Bounds without integrals for a hindered plane rotor

(a) A plane rotor has H = −d²/dθ² + V with V = (1/4) cos θ + cos 2θ, on 2π-periodic functions and in units of its rotational constant. E₀ is its lowest energy. Enclose E₀ between the extremes of local energies.
(b) As in (a), with V = (1/2) cos θ + cos 2θ.
(c) As in (a), with V = cos θ + cos 2θ.

Bounds are rounded outwards (lower ones down, upper ones up). Gaps and percentages come from the rounded numbers as printed.

(a) The ground state has no node, so work among states even in θ. With c = cos θ ∈ [−1, 1], V = 2c² + c/4 − 1.

The positive function φ = exp(−∫W dθ) has the local energy U = Hφ/φ = V + W′ − W². Barta's inequality gives E₀ ≥ inf U. If φ has finite energy, its energy is an average of U, so E₀ ≤ sup U too.

With W = ac sin θ, U = a²c⁴ + (−a² + 2a + 2)c² + c/4 − a − 1, and inf U is largest near a = −0.784. For W = −(2c/3) sin θ,
  W′ = 2/3 − 4c²/3 and W² = 4c²/9 − 4c⁴/9
  U = 4c⁴/9 + 2c²/9 + c/4 − 1/3
  U + 31/80 = 4c⁴/9 + 2c²/9 + c/4 + 13/240 = (4/9)(c² − 1/8)² + (1/3)(c + 3/8)² + 1/2880 ≥ 0
so E₀ ≥ −31/80 > −0.388.

The same form can make sup U small instead. For W = −(9c/8) sin θ,
  W′ = 9/8 − 9c²/4 and W² = 81c²/64 − 81c⁴/64
  U = 81c⁴/64 − 97c²/64 + c/4 + 1/8
  3/16 − U = −81c⁴/64 + 97c²/64 − c/4 + 1/16 = (1/4)(c − 1/2)² + (81/64)c²(c + 1)(1 − c) ≥ 0
so E₀ ≤ 3/16 < 0.188. Here φ is smooth and bounded.

With W = (bc + a) sin θ, U = b²c⁴ + 2abc³ + (a² − b² + 2b + 2)c² + (−2ab + a + 1/4)c − a² − b − 1, and inf U is largest near a = −0.114 and b = −0.858. For W = (−7c/8 − 1/8) sin θ,
  W′ = −7c²/4 − c/8 + 7/8 and W² = −49c⁴/64 − 7c³/32 + 3c²/4 + 7c/32 + 1/64
  U = 49c⁴/64 + 7c³/32 − c²/2 − 3c/32 − 9/64
  U + 6/25 = (49/64)(c² + c/7 − 7/20)² + (11/832)(c − 13/20)² + 59c²/8320 ≥ 0
so E₀ ≥ −6/25 = −0.24.

The same form can make sup U small instead. For W = (−c − 1/4) sin θ,
  W′ = −2c² − c/4 + 1 and W² = −c⁴ − c³/2 + 15c²/16 + c/2 + 1/16
  U = c⁴ + c³/2 − 15c²/16 − c/2 − 1/16
  −U = (c + 1)(1 − c)(c + 1/4)² ≥ 0
so E₀ ≤ 0. Here φ is smooth and bounded.

So −0.240 ≤ E₀ ≤ 0.000, a gap of 28% of the zero-point energy (0.871). Numerically (uncertified) E₀ ≈ −0.1366. On the same scale the lower bounds −0.388 and −0.240 miss it by 29% and 12%, and the upper bounds 0.188 and 0.000 by 37% and 16%.

(b) With c = cos θ ∈ [−1, 1], V = 2c² + c/2 − 1.

With W = ac sin θ, U = a²c⁴ + (−a² + 2a + 2)c² + c/2 − a − 1, and inf U is largest near a = −0.707. For W = −(2c/3) sin θ,
  W′ = 2/3 − 4c²/3 and W² = 4c²/9 − 4c⁴/9
  U = 4c⁴/9 + 2c²/9 + c/2 − 1/3
  U + 19/36 = 4c⁴/9 + 2c²/9 + c/2 + 7/36 = (c + 1/2)²[(4/9)(c − 1/2)² + 4/9] + (1/18)(c + 1) ≥ 0
so E₀ ≥ −19/36 > −0.528.

The same form can make sup U small instead. For W = −(5c/4) sin θ,
  W′ = 5/4 − 5c²/2 and W² = 25c²/16 − 25c⁴/16
  U = 25c⁴/16 − 33c²/16 + c/2 + 1/4
  575/2048 − U = −25c⁴/16 + 33c²/16 − c/2 + 63/2048 = (c − 1/8)²[(1 − c)(25c/16 + 125/64) + 9/1024] + (7/256)(c − 1/16)² ≥ 0
so E₀ ≤ 575/2048 < 0.281. Here φ is smooth and bounded.

With W = (bc + a) sin θ, U = b²c⁴ + 2abc³ + (a² − b² + 2b + 2)c² + (−2ab + a + 1/2)c − a² − b − 1, and inf U is largest near a = −0.226 and b = −0.846. For W = (−4c/5 − 11/50) sin θ,
  W′ = −8c²/5 − 11c/50 + 4/5 and W² = −16c⁴/25 − 44c³/125 + 1479c²/2500 + 44c/125 + 121/2500
  U = 16c⁴/25 + 44c³/125 − 479c²/2500 − 9c/125 − 621/2500
  U + 11/40 = (16/25)(c² + 11c/40 − 1/5)² + (2/125)(c − 1/20)² + 3/3125 ≥ 0
so E₀ ≥ −11/40 = −0.275.

The same form can make sup U small instead. For W = (−c − 1/2) sin θ,
  W′ = −2c² − c/2 + 1 and W² = −c⁴ − c³ + 3c²/4 + c + 1/4
  U = c⁴ + c³ − 3c²/4 − c − 1/4
  −U = (c + 1)(1 − c)(c + 1/2)² ≥ 0
so E₀ ≤ 0. Here φ is smooth and bounded.

So −0.275 ≤ E₀ ≤ 0.000, a gap of 32% of the zero-point energy (0.851). Numerically (uncertified) E₀ ≈ −0.1801. On the same scale the lower bounds −0.528 and −0.275 miss it by 41% and 11%, and the upper bounds 0.281 and 0.000 by 54% and 21%.

(c) With c = cos θ ∈ [−1, 1], V = 2c² + c − 1.

With W = ac sin θ, U = a²c⁴ + (−a² + 2a + 2)c² + c − a − 1, and inf U is largest near a = −0.551. For W = −(c/2) sin θ,
  W′ = 1/2 − c² and W² = c²/4 − c⁴/4
  U = c⁴/4 + 3c²/4 + c − 1/2
  U + 5/6 = c⁴/4 + 3c²/4 + c + 1/3 = (3/4)(c + 2/3)² + c⁴/4 ≥ 0
so E₀ ≥ −5/6 > −0.834.

With W = (bc + a) sin θ, U = b²c⁴ + 2abc³ + (a² − b² + 2b + 2)c² + (−2ab + a + 1)c − a² − b − 1, and inf U is largest near a = −0.437 and b = −0.805. For W = (−4c/5 − 11/25) sin θ,
  W′ = −8c²/5 − 11c/25 + 4/5 and W² = −16c⁴/25 − 88c³/125 + 279c²/625 + 88c/125 + 121/625
  U = 16c⁴/25 + 88c³/125 − 29c²/625 − 18c/125 − 246/625
  U + 21/50 = (16/25)(c² + 11c/20 − 1/5)² + (2/125)(c − 1/10)² + 2/3125 ≥ 0
so E₀ ≥ −21/50 = −0.42.

The same form can make sup U small instead. For W = (−c − 1) sin θ,
  W′ = −2c² − c + 1 and W² = −c⁴ − 2c³ + 2c + 1
  U = c⁴ + 2c³ − 2c − 1
  −U = (c + 1)(c + 1)²(1 − c) ≥ 0
so E₀ ≤ 0. Here φ is smooth and bounded.

So −0.420 ≤ E₀ ≤ 0.000, a gap of 54% of the zero-point energy (0.784). Numerically (uncertified) E₀ ≈ −0.3409. On the same scale the lower bounds −0.834 and −0.420 miss it by 63% and 10%, and the upper by 43%.